A Landau-level droplet of four spin-polarized fermions at L = 10 with Gaussian repulsion: bounds from smaller clusters

Four spin-polarized fermions in the plane are restricted to one Landau level, with orbitals of angular momentum 0, 1, 2, … and total angular momentum L = 10, which leaves 5 states. A pair of relative angular momentum m (odd) has the energy V_m = (3/4)^m, as for a Gaussian potential in the lowest level. Bound the least interaction energy E.

Bounds are rounded outwards (lower ones down, upper ones up), the certificate's constant down, and the first term of each S(x) up. Gaps come from the printed numbers.

The energy is Σ V_m n_m, where n_m ≥ 0 is the mean number of pairs with that m, so conditions on the n_m bound it from below. The m of the 6 pairs sum to 4/2 times the part of L that isn't in the centre of mass, so Σ m n_m ≤ 4·10/2 = 20, a mean m ≤ 10/3. The optimum, on the convex hull of V_m, is n₃ = 5 and n₅ = 1, with V₃ = 27/64 and V₅ = 243/1024, so E ≥ 5·(27/64) + 1·(243/1024) → 2.34.

The guiding-centre structure factor at wave number √x is a mean square. Averaged over directions, that says S(x) = 2 exp(x/2) + Σ n_m L_m(x) ≥ 0, with Laguerre's L_m. With the first term rounded up, that optimum has S(1) ≈ 3.3 + 5·(−0.667) + 1·(−0.467) ≈ −0.5. Imposing it at 19 points up to x = 5 gives 2.42, at n₁ ≈ 0.577, n₃ ≈ 3.85 and n₅ ≈ 1.58 (rounded afterwards). The rounded certificate is V_m ≥ 0.859 − 0.109 m + 0.166 L_m(1) for m = 1, 3, …, 9, so E ≥ 6·0.859 − 0.109·20 − 0.166·3.3 ≥ 2.42.

Clusters give another bound. Let e_k(M) be the least energy of k particles with angular momentum M. Any k of the four have the same energy per pair as the whole, and a mean internal M ≤ 10(k − 1)/3, so the lower convex hull of e_k over all M ≤ 10 bounds that energy. Only M near the mean are listed, but the hull also takes in the others, bounded by diagonalization or by the hull for k − 1.
k = 3, mean M ≤ 20/3: for M = 3 to 10, e₃ ≥ 2.0039, 2.0039, 1.6463, 1.3463, 1.3463, 1.178, 0.9, 0.9. The one internal state at M = 6 has (9 V₁ + 30 V₃ + 9 V₅)/16. The hull rests on M = 6 and 9, so E ≥ (6/3)·[(7/9)·1.3463 + (2/9)·0.9] ≥ 2.49.

From above, the best single configuration, in the orbitals 1, 2, 3, 4, has n₁, n₃, …, n₉ ≈ 1.83, 2.14, 1.48, 0.55, 0 and, from all its unrounded n_m, E ≤ 2.70. Diagonalization gives 1.56, 2.48, 1.39, 0.56, 0.02 and E ≤ 2.62.
bound | largest matrix | E ≥ | gap/2.62 | time
pairs | 1 | 2.34 | 11% | –
pairs and S(x) | 1 | 2.42 | 7.6% | 1 ms
k = 3 | 8 | 2.49 | 5.0% | 20 ms

For L = 7 to 12, the best of these methods, rerun at each L, put E in [3.27, 3.61], [2.98, 3.26], [2.69, 2.92], [2.49, 2.62], [2.29, 2.62], [2.09, 2.36]. So it falls strictly on reaching L = 8, 9 and 10, where the lowest state can't be a centre-of-mass excitation.